Electron capture from Li²⁺ (n = 4) into B⁴⁺ (n = 6)

An electron in ℝ³ has H = −½Δ − 5/r_A − 3/r_B in atomic units, with A and B fixed R apart. In ξ = (r_A+r_B)/R and η = (r_B−r_A)/R, the level 7gσ of BLi⁷⁺ has axial angular momentum m = 0, 2 nodes in ξ and 4 nodes in η, and 8hσ has one more in η (the names are those of the united atom). How close do their energies E come for 15 ≤ R ≤ 25?

Bounds are rounded outwards (lower ones down, upper ones up). Percentages and the tables' bounds on the gap come from the printed numbers.

A's n = 6 parabolic state with n₁ = 2, n₂ = 3 has E ≈ −25/72 − 3/R − 27/(5R²) + 1566/(25R³), and B's n = 4 state with n₂ = 1 has E ≈ −9/32 − 5/R + 10/R² + 40/R³. To order 1/R these uncertified curves meet at 2/(19/288) = 30.3, and with all their terms at 19.0. Their combinations have 3 + 1 = 4 or 5 nodes in η.

With E = −2p²/R², 2r_Ar_B(H−E) is the sum of X = −∂(ξ²−1)∂ + p²(ξ²−1) − 8Rξ on ξ > 1 and Y = −∂(1−η²)∂ + p²(1−η²) − 2Rη on |η| < 1. Both levels use X's third eigenvalue α, with Y's fifth or sixth β. Those never coincide, so 7gσ and 8hσ can't cross. As α + β grows with p and vanishes at a level, the level is above a trial energy exactly when α + β > 0 there. On Laguerre and Legendre series, X and Y are diagonal plus a sum of squares. Dropping the squares beyond a cut gives exact floors under α and β, and zeroing the coefficients beyond it gives ceilings.
At R = 21.05 and p = 10.51, 7gσ has α ≤ −91.98 and β ≤ 91.91, so α + β ≤ −0.07, and 8hσ has α ≥ −92.0 and β ≥ 92.2, so α + β ≥ 0.2. In Y, 110.5(1−η²) − 42.10η crests at η = −0.19 with the value 114.5, 22.6 above 7gσ's β ≈ 91.9, so the electron has to tunnel from B to A.

At 21.05, cuts at N Laguerre and L Legendre terms give:
N | L | 7gσ | 8hσ | apart by at least | time
4 | 9 | [−0.682, −0.495] | [−0.667, −0.454] | overlap | 10 ms
4 | 11 | [−0.526, −0.496] | [−0.524, −0.482] | overlap | 10 ms
5 | 13 | [−0.509, −0.498] | [−0.499, −0.495] | overlap | 10 ms
5 | 15 | [−0.49962, −0.49876] | [−0.49802, −0.49754] | 0.00074 | 10 ms
6 | 17 | [−0.49890, −0.49887] | [−0.49765, −0.49763] | 0.00122 | 20 ms
6 | 19 | [−0.49888, −0.49887] | [−0.49764, −0.49763] | 0.00123 | 20 ms

From 15 to 25 the two trade places. The last column has each one's probability (uncertified) of being on B's side of the crest in Y's potential.
R | 7gσ | 8hσ | gap ≤ | on B
15 | [−0.583, −0.582] | [−0.561, −0.560] | 0.023 | 0.76, 0.26
20 | [−0.5092, −0.5091] | [−0.5065, −0.5064] | 0.0028 | 0.81, 0.19
20.8 | [−0.5012, −0.5011] | [−0.4998, −0.4997] | 0.0015 | 0.54, 0.46
21.05 | [−0.498879, −0.498878] | [−0.497636, −0.497635] | 0.00125 | 0.35, 0.65
21.3 | [−0.4968, −0.4967] | [−0.4955, −0.4954] | 0.0014 | 0.18, 0.82
22 | [−0.4916, −0.4915] | [−0.4893, −0.4892] | 0.0024 | 0.02, 0.97
25 | [−0.4734, −0.4733] | [−0.4660, −0.4659] | 0.0075 | <0.01, >0.99

A table says nothing between its rows, but the product RE falls as R grows, by the virial theorem. So on a stretch [x, y] the gap is at least (y × 8hσ's floor at y − x × 7gσ's ceiling at x)/y. For instance,
on [24.61, 25], (24.61×0.4754 − 25×0.466)/25 ≥ 0.00198;
on [24.26, 24.61], (24.26×0.4773 − 24.61×0.4687)/24.61 ≥ 0.00181;
on [23.95, 24.26], (23.95×0.4791 − 24.26×0.4712)/24.26 ≥ 0.00177;
on [21.053, 21.081], (21.053×0.49885 − 21.081×0.49737)/21.081 ≥ 0.000817;
on [21.025, 21.053], (21.025×0.49909 − 21.053×0.49761)/21.053 ≥ 0.000816;
on [20.997, 21.025], (20.997×0.49933 − 21.025×0.49786)/21.025 ≥ 0.000805;
on [15.53, 16.19], (15.53×0.572 − 16.19×0.546)/16.19 ≥ 0.00268;
on [15, 15.53], (15×0.582 − 15.53×0.554)/15.53 ≥ 0.00813.
75 stretches prove a gap of at least 0.000700, 169 stretches (3.4 s) prove 0.00115, and 324 stretches (6.2 s) prove 0.00122. So the least gap is in [0.00122, 0.00125], which fixes it to 2.5%; its top end is 0.44% of Li²⁺'s n = 4 binding energy.